Density-matrix bounds for formaldehyde oxide (H₂COO) as the C–O1 bond stretches, (8e, 7o)

The model geometry is planar Cs, with these bond lengths in Å: C–O1 1.26; O1–O2 1.30; C–H1 1.09; C–H2 1.08. Angles: O2–O1–C 121°, H1–C–O1 119°, H2–C–O1 116°. Dihedral: H1–C–O1–O2 0°. From there C–O1 is set to r = 1.1, 1.26, 1.5, 1.8, 2.1, 2.5 and 3.1 Å, the pieces moving rigidly. At each point H is the Coulomb Hamiltonian of 8 electrons in the 7 natural orbitals of a ¹A′ CASSCF/def2-SVP solution, with 8 inner orbitals (8 a′) kept full. This finite model is defined by its integrals in double precision, and its lower bounds say nothing about the continuum.

Orbitals at 1.26 Å (Cs labels; main atomic weights):
1 (a″): π(O1–O2); O2 2p 80%, O1 2p 18%
2 (a′): σ(C–H2); H2 1s 37%, C 2p 29%, C 2s 23%
3 (a′): σ(C–O1); O1 2p 51%, C 2p 34%
4 (a″): π(C–O1); O1 2p 50%, C 2p 40%
5 (a″): π*(C–O1); C 2p 58%, O1 2p 31%
6 (a′): σ*(C–O1); C 2p 28%, C 2s 28%, O1 2p 20%
7 (a′): σ*(C–H2); H2 1s 51%, C 2p 32%

E(r) is H's lowest singlet eigenvalue, in millihartree (mEh) from −188.393 hartree. The correlation energy will mean its depth below the restricted Hartree–Fock solution of H that is reached from Φ, the closed-shell determinant of these orbitals with most weight in that state. How do the lower bounds hold up along this path, and do MP2 or coupled cluster fall below them?

Energy bounds are rounded outwards (lower ones down, upper ones up), and MP2, CCSD and CCSD(T) energies towards E. The bounds' gaps, and the percentages that follow, come from the printed numbers.

⟨H⟩ is linear in the one- and two-electron density matrices (the moments), so its minimum under conditions that every state obeys is a lower bound, here certified in interval arithmetic. The minimizing moments are called the optimum. With annihilators a, occupations n = a†a and their total N, ⟨B†B⟩ ≥ 0 for any linear combination B of monomials aa (D), a†a† (Q) or a†a (G). For aaa (T1) or a†aa (T2), the three-electron terms cancel in ⟨B†B + BB†⟩ ≥ 0. The moments are spin-invariant, and obey the sum rules ⟨X(N − 8)⟩ = ⟨XS_z⟩ = 0 for X = 1 or a†a.

Full CI gives the trial state Ψ (¹A′), which is numerically exact, so the gaps below are the lower bounds' own slack.
r | natural occupations | weight of Φ | correlation energy | E ≤
1.1 Å | 2.00 1.99 1.98 1.95 0.05 0.02 0.01 | 0.96 | 80.1 | −60.449
1.26 Å | 2.00 1.98 1.98 1.91 0.09 0.02 0.02 | 0.94 | 100 | −101.077
1.5 Å | 1.99 1.98 1.96 1.63 0.39 0.04 0.02 | 0.78 | 161 | −71.322
1.8 Å | 1.99 1.98 1.89 1.39 0.62 0.11 0.02 | 0.65 | 220 | −15.675
2.1 Å | 1.99 1.98 1.70 1.20 0.80 0.30 0.02 | 0.50 | 250 | 20.395
2.5 Å | 2.00 1.98 1.36 1.07 0.93 0.64 0.02 | 0.32 | 257 | 33.510
3.1 Å | 2.00 1.98 1.13 1.02 0.98 0.87 0.02 | 0.23 | 330 | 35.470

Lower bounds, with each gap as a share of the correlation energy:
r | DQ | DQG | DQG+T1 | DQG+T1+T2
1.1 Å | −250.9 (238%) | −64.97 (5.6%) | −61.433 (1.2%) | −60.557 (0.13%)
1.26 Å | −350 (249%) | −107.22 (6.1%) | −102.843 (1.8%) | −101.321 (0.24%)
1.5 Å | −384 (194%) | −80.54 (5.7%) | −74.25 (1.8%) | −71.723 (0.25%)
1.8 Å | −504 (222%) | −28.37 (5.8%) | −19.62 (1.8%) | −16.348 (0.31%)
2.1 Å | −626 (259%) | 6.97 (5.4%) | 16.98 (1.4%) | 19.818 (0.23%)
2.5 Å | −732 (298%) | 25.48 (3.1%) | 31.889 (0.63%) | 33.282 (0.089%)
3.1 Å | −836 (264%) | 32.30 (0.96%) | 34.945 (0.16%) | 35.432 (0.012%)
mean seconds | 0.06 | 0.1 | 0.3 | 1.7

Next is the DQG optimum, uncertified. An eigenvalue is the least value of a condition's mean square over B with coefficients of norm 1 (– if above −10⁻⁵).
r | DQG gap | largest difference from Ψ's occupations | T1 eigenvalue | T2 eigenvalue | gap closed by T1
1.1 Å | 4.521 | 0.0049 | −0.0030 | −0.0045 | 78%
1.26 Å | 6.143 | 0.0083 | −0.0042 | −0.0061 | 71%
1.5 Å | 9.218 | 0.0073 | −0.0072 | −0.012 | 68%
1.8 Å | 12.695 | 0.019 | −0.014 | −0.025 | 69%
2.1 Å | 13.425 | 0.050 | −0.027 | −0.049 | 75%
2.5 Å | 8.03 | 0.077 | −0.051 | −0.087 | 80%
3.1 Å | 3.17 | 0.061 | −0.058 | −0.091 | 83%

At 1.26 Å, Ψ has the leading weights |2222000⟩ 0.935, |2220200⟩ 0.036, |2211110⟩ 0.0091 (digits are occupations of that point's natural orbitals, in order). The DQG optimum violates T2, for example on orbitals 3 [σ(C–O1)], 4 [π(C–O1)] and 5 [π*(C–O1)]. Take B₁ = a†₃↓a₅↓a₄↑ and B₂ = a†₃↑a₅↑a₄↑ (braces are anticommutators).
rounded mean of | Ψ | DQG
{B₁†, B₁} = (1−n₃↓)n₄↑n₅↓ + n₃↓(1−n₄↑)(1−n₅↓) = n₃↓ − n₃↓n₄↑ − n₃↓n₅↓ + n₄↑n₅↓ | 0.0042 | 0.0024
{B₂†, B₂} = (1−n₃↑)n₄↑n₅↑ + n₃↑(1−n₄↑)(1−n₅↑) | 0.0017 | 0.0004
{B₁†, B₂} = −[n₄↑ + (1−n₄↑)]a†₃↑a†₅↓a₅↑a₃↓ = −a†₃↑a†₅↓a₅↑a₃↓ | −0.0015 | −0.0022
In the last column the cross term's size exceeds the Cauchy–Schwarz limit √(0.0024×0.0004) = 0.0010. For B = B₁ + B₂, ⟨B†B + BB†⟩ = 0.0024 + 0.0004 − 2×0.0022 = −0.0016, against 0.0029 in Ψ. Alone, this 2×2 block gives E ≥ −107.17, closing 0.8% of the gap.

That optimum also violates T1, for example on orbitals 3 [σ(C–O1)], 4 [π(C–O1)], 5 [π*(C–O1)] and 6 [σ*(C–O1)]. Take B₁ = a₅↓a₅↑a₃↑ and B₂ = a₆↑a₅↑a₄↓.
rounded mean of | Ψ | DQG
{B₁†, B₁} = n₃↑n₅↑n₅↓ + (1−n₃↑)(1−n₅↑)(1−n₅↓) = 1 − n₃↑ − n₅↑ − n₅↓ + n₃↑n₅↑ + n₃↑n₅↓ + n₅↑n₅↓ | 0.0434 | 0.0468
{B₂†, B₂} = n₄↓n₅↑n₆↑ + (1−n₄↓)(1−n₅↑)(1−n₆↑) | 0.0036 | 0.0015
{B₁†, B₂} = [n₅↑ + (1−n₅↑)]a†₃↑a†₅↓a₆↑a₄↓ = a†₃↑a†₅↓a₆↑a₄↓ | −0.0093 | −0.0105
In the last column the cross term's size exceeds the Cauchy–Schwarz limit √(0.0468×0.0015) = 0.0084. For B = B₁ + 4B₂, ⟨B†B + BB†⟩ = 0.0468 + 16×0.0015 − 8×0.0105 = −0.0132, against 0.0266 in Ψ. Alone, this 2×2 block gives E ≥ −107.19, closing 0.5% of the gap.

At 2.1 Å, where the DQG gap is largest in mEh, Ψ has the leading weights |2222000⟩ 0.497, |2220200⟩ 0.308, |2211110⟩ 0.063. The DQG optimum violates T1, for example on orbitals 3 [σ(C–O1)], 4 [mixed π], 5 [π*(C–O1, O1–O2)] and 6 [σ*(C–O1)]. Take B₁ = a₆↓a₆↑a₄↑ and B₂ = a₆↑a₅↓a₃↑.
rounded mean of | Ψ | DQG
{B₁†, B₁} = n₄↑n₆↑n₆↓ + (1−n₄↑)(1−n₆↑)(1−n₆↓) = 1 − n₄↑ − n₆↑ − n₆↓ + n₄↑n₆↑ + n₄↑n₆↓ + n₆↑n₆↓ | 0.374 | 0.385
{B₂†, B₂} = n₃↑n₅↓n₆↑ + (1−n₃↑)(1−n₅↓)(1−n₆↑) | 0.042 | 0.015
{B₁†, B₂} = −[n₆↑ + (1−n₆↑)]a†₄↑a†₆↓a₅↓a₃↑ = −a†₄↑a†₆↓a₅↓a₃↑ | −0.116 | −0.105
In the last column the cross term's size exceeds the Cauchy–Schwarz limit √(0.385×0.015) = 0.076. For B = B₁ + 3B₂, ⟨B†B + BB†⟩ = 0.385 + 9×0.015 − 6×0.105 = −0.110, against 0.056 in Ψ. Alone, this 2×2 block gives E ≥ 7.28, closing 2.3% of the gap.

That optimum also violates T2, for example on orbitals 3 [σ(C–O1)], 4 [mixed π], 5 [π*(C–O1, O1–O2)] and 6 [σ*(C–O1)]. Take B₁ = a†₅↓a₆↑a₄↑ and B₂ = a†₆↓a₆↑a₃↑.
rounded mean of | Ψ | DQG
{B₁†, B₁} = n₄↑(1−n₅↓)n₆↑ + (1−n₄↑)n₅↓(1−n₆↑) = n₅↓ − n₄↑n₅↓ + n₄↑n₆↑ − n₅↓n₆↑ | 0.375 | 0.380
{B₂†, B₂} = n₃↑n₆↑(1−n₆↓) + (1−n₃↑)(1−n₆↑)n₆↓ | 0.042 | 0.016
{B₁†, B₂} = −[n₆↑ + (1−n₆↑)]a†₄↑a†₆↓a₅↓a₃↑ = −a†₄↑a†₆↓a₅↓a₃↑ | −0.116 | −0.105
In the last column the cross term's size exceeds the Cauchy–Schwarz limit √(0.380×0.016) = 0.078. For B = B₁ + 3B₂, ⟨B†B + BB†⟩ = 0.380 + 9×0.016 − 6×0.105 = −0.106, against 0.057 in Ψ. Alone, this 2×2 block gives E ≥ 7.23, closing 1.9% of the gap.

At 3.1 Å, Ψ has the leading weights |2211110⟩ 0.236, |2222000⟩ 0.225, |2220200⟩ 0.215. The DQG optimum violates T2, for example on orbitals 3 [σ(C–O1)], 4 [mixed π], 5 [π*(C–O1, O1–O2)] and 6 [σ*(C–O1)]. Take B₁ = a†₄↓a₅↑a₃↑ and B₂ = a†₃↓a₆↑a₃↑.
rounded mean of | Ψ | DQG
{B₁†, B₁} = n₃↑(1−n₄↓)n₅↑ + (1−n₃↑)n₄↓(1−n₅↑) = n₄↓ − n₃↑n₄↓ + n₃↑n₅↑ − n₄↓n₅↑ | 0.378 | 0.489
{B₂†, B₂} = n₃↑(1−n₃↓)n₆↑ + (1−n₃↑)n₃↓(1−n₆↑) | 0.160 | 0.025
{B₁†, B₂} = −[n₃↑ + (1−n₃↑)]a†₃↓a†₅↑a₆↑a₄↓ = −a†₃↓a†₅↑a₆↑a₄↓ | −0.244 | −0.182
In the last column the cross term's size exceeds the Cauchy–Schwarz limit √(0.489×0.025) = 0.111. For B = B₁ + 2B₂, ⟨B†B + BB†⟩ = 0.489 + 4×0.025 − 4×0.182 = −0.139, against 0.042 in Ψ. Alone, this 2×2 block, the better of two tried, gives E ≥ 32.51, closing 6.6% of the gap.

MP2, CCSD (iterated from the CISD amplitudes) and CCSD(T) are floating-point values for the same H, on the restricted Hartree–Fock solution that Φ relaxes to. A value below a lower bound is marked with the first rung that shows it. A – means that the method was not run, the reference being too poor, or did not converge. Unmarked values lie above E.
r | HOMO–LUMO gap (hartree) | MP2 | CCSD | CCSD(T)
1.1 Å | 0.70 | −43.8 | −60.10 | −60.290
1.26 Å | 0.54 | −81.4 | −100.10 | −100.66
1.5 Å | 0.35 | −29.7 | −67.7 | −69.97
1.8 Å | 0.29 | 49.3 | −3.5 | −19.6 < DQG+T1+T2
2.1 Å | 0.28 | 190.8 | 66.5 | −32.7 < DQG
2.5 Å | 0.28 | 232.0 | – | –
3.1 Å | 0.20 | 349.0 | – | –
CCSD(T) is below this H's exact energy at 1.8 Å and 2.1 Å, at 2.1 Å by at least 19.818 − (−32.7) = 52.518 mEh (21% of the correlation energy).

One point's lower bound and another's upper bound enclose E(3.1 Å) − E(1.26 Å), which the trial energies put at 136.547.
conditions | at least | at most | width over that
DQG | 32.30 − (−101.077) = 133.377 | 35.470 − (−107.22) = 142.69 | 6.8%
DQG+T1 | 34.945 − (−101.077) = 136.022 | 35.470 − (−102.843) = 138.313 | 1.7%
DQG+T1+T2 | 35.432 − (−101.077) = 136.509 | 35.470 − (−101.321) = 136.791 | 0.21%
DQG proves that 1.26 Å is the lowest of these points in this orbital space, whereas DQ cannot rule out 1.1 Å, 1.5 Å, 1.8 Å, 2.1 Å, 2.5 Å or 3.1 Å.